# Turning a rounded numerical certificate into a proof: the π electrons of the formamidinium ion

The formamidinium ion (CH₅N₂⁺, SMILES NC=[NH2+], with its heavy atoms numbered from the left). Bond lengths in Å: N1–C, C–N3 1.30. We keep 4 electrons in 3 localized RHF/cc-pVDZ orbitals, and freeze the other 20. Filled in the mean field: 1 = π(N1–C), 2 = π(C–N3). Empty: 3 = π*(N1–C–N3).

H = Σ h_pq E_pq + ½ Σ (pq|rs) (E_pq E_rs − δ_qr E_ps), where E_pq = a†_p↑ a_q↑ + a†_p↓ a_q↓. It is defined by these rounded integrals, in units of 10 millihartree, with h_pq = h_qp and (pq|rs) = (qp|rs) = (rs|pq). Any others are zero.
h11 = −182, h22 = −182, h33 = −148, h12 = −7, h13 = 1, h23 = 1
(11|11) = 58, (11|22) = 26, (11|33) = 42, (22|22) = 58, (22|33) = 42, (33|33) = 52
(12|12) = 1, (13|13) = 9, (23|23) = 9
(11|13) = 9, (11|23) = −6, (22|13) = −6, (22|23) = 9, (33|12) = 2, (33|13) = −5, (33|23) = −5
(12|13) = −2, (12|23) = −2, (13|23) = 1

Proved bounds are rounded outwards, and the gaps between them come from the printed numbers. Means, estimates and other approximate numbers below are rounded one at a time, so a list of them can miss its exact total in the last digit, and one that shows as zero may just be small.

Let E be the lowest energy of 4 electrons with total spin 0. A numerical solver can find a sum of squares that nearly equals H − L, but its output is inexact, so it proves nothing as it stands. The aim is to repair it while giving up as little of L as possible. We keep very few digits here, so that the cost of each step shows.

## A trial state

H is small enough to diagonalize numerically, so we use the ground state and its energy to choose a short trial state, allowing up to nine configurations and 30 determinants in all. For an upper bound, mix these configurations, where |↑2↓⟩ means a†_1↑ a†_2↑ a†_2↓ a†_3↓ acting on the vacuum, and so on:
φ1 = |220⟩
φ2 = |202⟩ + |022⟩
φ3 = |2↑↓⟩ − |2↓↑⟩ + |↑2↓⟩ − |↓2↑⟩
The determinant |220⟩ has the energy −2·182 − 2·182 + 58 + 58 + 4·26 − 2·1 = −510. By the Slater–Condon rules, the lower triangle of ⟨φi|H + 510|φj⟩ is
φ1: 0
φ2: 18, 222
φ3: 0, −48, 232
Take ψ = 50 φ1 − 4 φ2 − φ3. Then ⟨ψ|H + 510|ψ⟩ = −3800 and ⟨ψ|ψ⟩ = 2536, so E ≤ −510 − 3800/2536 ≤ −511.49.

## The solver's answer

Let e_pqrs = E_pq E_rs − δ_qr E_ps, n_p = E_pp and T_pq = E_pq + E_qp, with numbers in place of subscripts, as in e1123, let N count the electrons, and let S² be the square of their total spin. P_pp = a_p↓ a_p↑ and P_pq = a_q↓ a_p↑ + a_p↓ a_q↑ remove singlet pairs. R_pq = (√2 a_q↑ a_p↑, a_q↓ a_p↑ + a_q↑ a_p↓, √2 a_q↓ a_p↓) removes a triplet pair. S_pq = ½ a_p† σ a_q, with σ the Pauli matrices, is a spin vector. Products of vectors are summed over their components. We give the solver a small penalty, refined over three runs, that favours using fewer operators. The solver says that H − L ≈ Σ G_XY X†Y + Z, with L = −511.51, where
Z = (N − 4)(−100.4 + 14.8 n1 + 14.8 n2 + 34.9 n3 + 8.6 T12 − 3.2 T13 − 3.2 T23) + 11.4 S²
vanishes on the states in question. G should be positive semidefinite, which would make the first part a sum of squares. It has these blocks, shown by their lower triangles.

Block 1:
P11†: 45.5
P22†: 11.9, 45.5
P33†: 4.4, 4.4, 0.7
P12†: −8.7, −8.7, −1.3, 2.6
P13†: 11.6, −0.4, 0.9, −1.7, 3.3
P23†: −0.4, 11.6, 0.9, −1.7, −1.1, 3.3

Block 2:
n1: 0
E12: 0.2, 5
E13: 0.4, 0.2, 19.6
E21: −0.2, −5, 0, 5
n2: 0, −0.2, 0, 0.2, 0
E23: 0, 0, 5.3, 0.2, 0.4, 19.6
E31: 0, 0.1, 1.7, −0.1, 0, 0.5, 0.1
E32: 0, −0.1, 0.5, 0.1, 0, 1.7, 0, 0.1
n3: 0, 0, −0.5, 0, 0, −0.5, 0, 0, 0

Block 3:
S11: 0
S12: −0.1, 0.6
S13: −0.3, 2.4, 10.5
S21: −0.1, 0.6, 2.4, 0.6
S22: 0, −0.1, −0.2, −0.1, 0
S23: −0.2, 2.4, 10.3, 2.4, −0.3, 10.5
S31: 0, −0.2, −0.9, −0.2, 0, −0.9, 0.1
S32: 0, −0.2, −0.9, −0.2, 0, −0.9, 0.1, 0.1
S33: −0.1, 0.7, 3.1, 0.7, −0.1, 3.1, −0.3, −0.3, 0.9

## What is wrong with it

First, the identity isn't exact. To find the error ε = H − L − Z − Σ G X†Y, put everything in normal order, using
P_pr†P_qs = e_pqrs + e_psrq, halved for each P with two equal indices
E_qp†E_rs = e_pqrs + δ_qr E_ps
S_qp†S_rs = ¾ δ_qr E_ps − ¼ e_pqrs − ½ e_psrq
The adjoints of P and R give the same two-electron terms, along with one-electron terms and constants from their commutators. An operator and its adjoint have the same mean in a real state, so we count them together. For example, here are a few coefficients in H, less those in Z and in each block that has them:
e1113: 18 + 6.4 − 23.2 − 0.8 − 0.45 = −0.05
e1221: 1 + 11.4 − 2.6 − 10 + 0.3 = 0.1
e1313: 9 − 4.4 − 3.4 − 1.35 = −0.15
e1333: −10 + 6.4 − 1.8 + 1 + 4.2 = −0.2
e2333: −10 + 6.4 − 1.8 + 1 + 4.2 = −0.2
Altogether,
ε = −0.19 + 0.025 E11 − 0.05 E12 + 0.5 E13 + 0.025 E22 + 0.5 E23 + 0.225 E33 − 0.1 e1112 − 0.05 e1113 + 0.1 e1122 − 0.1 e1123 − 0.05 e1133 − 0.1 e1213 + 0.1 e1221 − 0.1 e1222 + 0.1 e1223 + 0.1 e1231 − 0.1 e1232 + 0.1 e1233 − 0.15 e1313 − 0.1 e1322 − 0.1 e1323 − 0.05 e1331 + 0.2 e1332 − 0.2 e1333 − 0.05 e2223 − 0.05 e2233 − 0.15 e2323 − 0.05 e2332 − 0.2 e2333 − 0.025 e3333

Second, an optimal G has eigenvalues at zero, and rounding pushes some of them below it. The blocks' lowest eigenvalues, rounded down and checked exactly, are −0.065, −0.142 and −0.103.

## The crudest repair

The mean of each E is at most 2 in size, and that of each e at most 4. Adding up the sizes of the coefficients gives ε ≥ −0.19 − 2·1.325 − 4·2.425 = −12.54. A block whose lowest eigenvalue is −η is at least −η Σ X†X, and each X†X is at most its largest eigenvalue:
block 1: Σ X†X ≤ 1 + 1 + 1 + 2 + 2 + 2 = 9
block 2: Σ X†X ≤ 4 + 2 + 2 + 2 + 4 + 2 + 2 + 2 + 4 = 24
block 3: Σ X†X ≤ 0.75 + 1.5 + 1.5 + 1.5 + 0.75 + 1.5 + 1.5 + 1.5 + 0.75 = 11.25
So E ≥ −511.51 − 12.54 − 9·0.065 − 24·0.142 − 11.25·0.103 = −529.20175.

## Using the number of pairs

That allows every term of ε to be as bad as the limits of 2 and 4 permit, all at once, although its mean in ψ is only about 0.15. A better way is to treat ε like a Hamiltonian. For a fixed number of particles it is a constant plus a sum over pairs, with its one-particle part shared among each particle's partners. So it is at least that constant, plus the number of singlet pairs times the lowest singlet eigenvalue of that two-particle matrix, and the same for triplets. Here the electrons form 3 singlet and 3 triplet pairs, and the 2 holes 1 and 0. With the eigenvalues rounded down,
by electrons, ε ≥ −0.19 − 3·0.248 + 3·0.012 = −0.898
by holes, ε ≥ 0.31 − 0.538 = −0.228

The same method applies to the sum of the terms −η Σ X†X, whose mean in ψ is about −2.08. By electrons, it is at least −0.585 − 3·0.568 + 3·0.027 = −2.208. By holes, it is at least −1.704 − 0.439 = −2.143. So E ≥ −511.51 − 0.228 − 2.143 = −513.881.

## Letting the pair blocks absorb the errors

An error only matters in the directions where G is nearly zero. Elsewhere G can absorb it for nothing. The blocks of P and R are themselves a two-particle matrix for electrons, and those of their adjoints are one for holes. So add ε, and the terms −η Σ X†X of all the other blocks, to one of these before taking its lowest eigenvalues.
With block 1, by holes, the sum is at least −1.394 − 0.633 = −2.027.
So E ≥ −511.51 − 2.027 = −513.537.

## Raising only the cheap diagonal entries

Adding η to every diagonal entry of a block costs η times the mean of Σ X†X. It may be cheaper to raise only the entries that its negative directions need, and among those to prefer an X†X with a small mean in ψ.
In block 2 the means are about 3.97, 0.01, 0.01, 0.01, 3.97, 0.01, 1.97, 1.97 and 0.05. Adding 0.04 for n1, 0.09 for E12, 0.09 for E21, 0.04 for n2, 0.16 for E31, 0.16 for E32 and 0.38 for n3 makes it positive.
In block 3 the means are about 0.00, 0.01, 0.01, 0.01, 0.00, 0.01, 1.48, 1.48 and 0.00. Adding 0.18 for S11, 0.18 for S22 and 0.19 for S33 makes it positive.
With these in place of the terms in η, the sum by holes is at least −1.53 − 0.324 = −1.854. So E ≥ −511.51 − 1.854 = −513.364.

## Writing out the squares instead

Another way to make a block positive is to write it as explicit squares. Complete the square on its largest diagonal entry, round the coefficients, and repeat until only rounding errors are left. Squares are positive however they are rounded, and what is left of the block joins ε.
block 2: 19.6|E13 + 0.02 n1 + 0.01 E12 + 0.27 E23 + 0.09 E31 + 0.03 E32 − 0.03 n3|² + 18.2|E23 − 0.01 n1 + 0.01 E21 + 0.02 n2 + 0.08 E32 − 0.02 n3|² + 5|E21 − 0.04 n1 − E12 + 0.04 n2 − 0.02 E31 + 0.02 E32|²
block 3: 10.5|S13 − 0.03 S11 + 0.23 S12 + 0.23 S21 − 0.02 S22 + 0.98 S23 − 0.09 S31 − 0.09 S32 + 0.3 S33|² + 0.42|S23 + 0.26 S11 + 0.08 S12 + 0.08 S21 − 0.23 S22 + 0.06 S31 + 0.06 S32 + 0.03 S33|²
With no terms in η, the sum by holes is then at least 0.29488 − 0.786 = −0.49112. So E ≥ −511.51 − 0.49112 = −512.00112.

## What each repair costs

| repair | loss from L, in millihartree |
| --- | --- |
| adding up the sizes | 177 |
| counting pairs | 23.7 |
| absorbing the errors | 20.3 |
| raising only the cheap entries | 18.5 |
| writing out the squares | 4.91 |

## Result

So, rounding outwards, −512.01 ≤ E ≤ −511.49 is proved for this Hamiltonian. The window is 0.52 wide (about 5.2 millihartree). Diagonalizing in floating point gives E ≈ −511.51, which isn't part of the proof.

# The same method for the π electrons of the formamidinium ion with its C–N3 bond stretched to 3.40 Å

The formamidinium ion (CH₅N₂⁺, SMILES NC=[NH2+], with its heavy atoms numbered from the left), with its C–N3 bond stretched from 1.30 to 3.40 Å. Bond lengths in Å: N1–C 1.30. We keep 4 electrons in 3 localized RHF/cc-pVDZ orbitals, and freeze the other 20. Filled in the mean field: 1 = π(N1–C), 2 = p(N3). Empty: 3 = π*(N1–C).

H = Σ h_pq E_pq + ½ Σ (pq|rs) (E_pq E_rs − δ_qr E_ps), where E_pq = a†_p↑ a_q↑ + a†_p↓ a_q↓. It is defined by these rounded integrals, in units of 10 millihartree, with h_pq = h_qp and (pq|rs) = (qp|rs) = (rs|pq). Any others are zero.
h11 = −152, h22 = −160, h33 = −111, h13 = −7
(11|11) = 56, (11|22) = 13, (11|33) = 46, (22|22) = 68, (22|33) = 14, (33|33) = 55
(13|13) = 12
(11|13) = 9, (22|13) = −1, (33|13) = −4

Let E be the lowest energy of 4 electrons with total spin 0.

## A trial state

H is small enough to diagonalize numerically, so we use the ground state and its energy to choose a short trial state, allowing up to nine configurations and 30 determinants in all. For an upper bound, mix these configurations, where |↑2↓⟩ means a†_1↑ a†_2↑ a†_2↓ a†_3↓ acting on the vacuum, and so on:
φ1 = |220⟩
φ2 = |022⟩
φ3 = |↑2↓⟩ − |↓2↑⟩
The determinant |220⟩ has the energy −2·152 − 2·160 + 56 + 68 + 4·13 = −448. By the Slater–Condon rules, the lower triangle of ⟨φi|H + 448|φj⟩ is
φ1: 0
φ2: 12, 85
φ3: 0, −26, 90
Take ψ = 20 φ1 − 3 φ2 − φ3. Then ⟨ψ|H + 448|ψ⟩ = −741 and ⟨ψ|ψ⟩ = 411, so E ≤ −448 − 741/411 ≤ −449.80.

## The solver's answer

The solver says that H − L ≈ Σ G_XY X†Y + Z, with L = −449.81, where
Z = (N − 4)(−108.1 + 16.7 n1 + 21.5 n2 + 16.8 n3 + 0.2 T13)
vanishes on the states in question. G should be positive semidefinite, which would make the first part a sum of squares. It has these blocks, shown by their lower triangles.

Block 1:
P11†: 1.2
P33†: 0.1, 0
P13†: 0.8, 0.1, 0.5

Block 2:
R13†: 2.5

Block 3:
n1: 12.6
E13: 1.9, 19.5
n2: −12.6, −1.1, 12.5
E31: 0.3, 2.9, −0.2, 0.4
n3: 12.1, 0.1, −12.1, 0, 11.8

Block 4:
S11: 2.6
S13: −8.9, 31
S31: 1.2, −4, 0.5
S33: −1.9, 6.8, −0.9, 1.5

## What is wrong with it

First, the identity isn't exact. To find the error ε = H − L − Z − Σ G X†Y, put everything in normal order, using
P_pr†P_qs = e_pqrs + e_psrq, halved for each P with two equal indices
R_pr†R_qs = e_pqrs − e_psrq
For example, here are a few coefficients in H, less those in Z and in each block that has them:
e1111: 28 − 16.7 − 0.6 − 12.6 + 1.95 = 0.05
e1113: 18 − 0.4 − 1.6 − 4.4 − 11.55 = 0.05
e1133: 46 − 33.5 − 0.5 − 2.5 − 24.2 + 14.8 = 0.1
e1331: 12 − 0.5 + 2.5 − 19.9 + 5.975 = 0.075
e1333: −8 − 0.4 − 0.2 − 0.2 + 8.85 = 0.05
Altogether,
ε = 0.21 + 0.075 E11 − 0.1 E13 + 0.1 E22 − 0.175 E33 + 0.05 e1111 + 0.05 e1113 + 0.1 e1133 + 0.1 e1313 + 0.2 e1322 + 0.075 e1331 + 0.05 e1333 − 0.1 e2233 + 0.025 e3333

Second, an optimal G has eigenvalues at zero, and rounding pushes some of them below it. The blocks' lowest eigenvalues, rounded down and checked exactly, are −0.047, 2.5, −0.072 and −0.072.

## The crudest repair

Adding up the sizes of the coefficients gives ε ≥ 0.21 − 2·0.45 − 4·0.75 = −3.69. A block whose lowest eigenvalue is −η is at least −η Σ X†X, and each X†X is at most its largest eigenvalue:
block 1: Σ X†X ≤ 1 + 1 + 2 = 4
block 3: Σ X†X ≤ 4 + 2 + 4 + 2 + 4 = 16
block 4: Σ X†X ≤ 0.75 + 1.5 + 1.5 + 0.75 = 4.5
So E ≥ −449.81 − 3.69 − 4·0.047 − 16·0.072 − 4.5·0.072 = −455.164.

## Using the number of pairs

That allows every term of ε to be as bad as the limits of 2 and 4 permit, all at once, although its mean in ψ is only about 0.58. A better way is to treat ε like a Hamiltonian. Here the electrons form 3 singlet and 3 triplet pairs, and the 2 holes 1 and 0. With the eigenvalues rounded down,
by electrons, ε ≥ 0.21 − 3·0.158 − 3·0.158 = −0.738
by holes, ε ≥ 0.21 − 0.592 = −0.382

The same method applies to the sum of the terms −η Σ X†X, whose mean in ψ is about −0.88. By electrons, it is at least −0.188 − 3·0.236 − 3·0.077 = −1.127. By holes, it is at least −0.864 − 0.058 = −0.922. So E ≥ −449.81 − 0.382 − 0.922 = −451.114.

## Letting the pair blocks absorb the errors

The blocks of P and R are themselves a two-particle matrix for electrons, and those of their adjoints are one for holes. So add ε, and the terms −η Σ X†X of all the other blocks, to one of these before taking its lowest eigenvalues.
With blocks 1 and 2, by holes, the sum is at least −0.654 − 0.07 = −0.724.
So E ≥ −449.81 − 0.724 = −450.534.

## Raising only the cheap diagonal entries

In block 3 the means are about 3.90, 0.05, 4.00, 1.96 and 0.09. Adding 0.06 for n1, 0.1 for n2 and 0.06 for E31 makes it positive.
In block 4 the means are about 0.00, 0.03, 1.46 and 0.00. Adding 0.18 for S11, 0.04 for S31 and 0.12 for S33 makes it positive.
With these in place of the terms in η, the sum by holes is at least −0.43 − 0.09 = −0.52. So E ≥ −449.81 − 0.52 = −450.33.

## Writing out the squares instead

block 3: 19.5|E13 + 0.1 n1 − 0.06 n2 + 0.15 E31 + 0.01 n3|² + 12.4|n2 − n1 − 0.97 n3|²
block 4: 31|S13 − 0.29 S11 − 0.13 S31 + 0.22 S33|²
With no terms in η, the sum by holes is then at least 0.14636 − 0.199 = −0.05264. So E ≥ −449.81 − 0.05264 = −449.86264.

## What each repair costs

| repair | loss from L, in millihartree |
| --- | --- |
| adding up the sizes | 53.5 |
| counting pairs | 13.0 |
| absorbing the errors | 7.24 |
| raising only the cheap entries | 5.20 |
| writing out the squares | 0.526 |

## Result

So, rounding outwards, −449.87 ≤ E ≤ −449.80 is proved for this Hamiltonian. The window is 0.07 wide (about 0.70 millihartree). Diagonalizing in floating point gives E ≈ −449.81, which isn't part of the proof.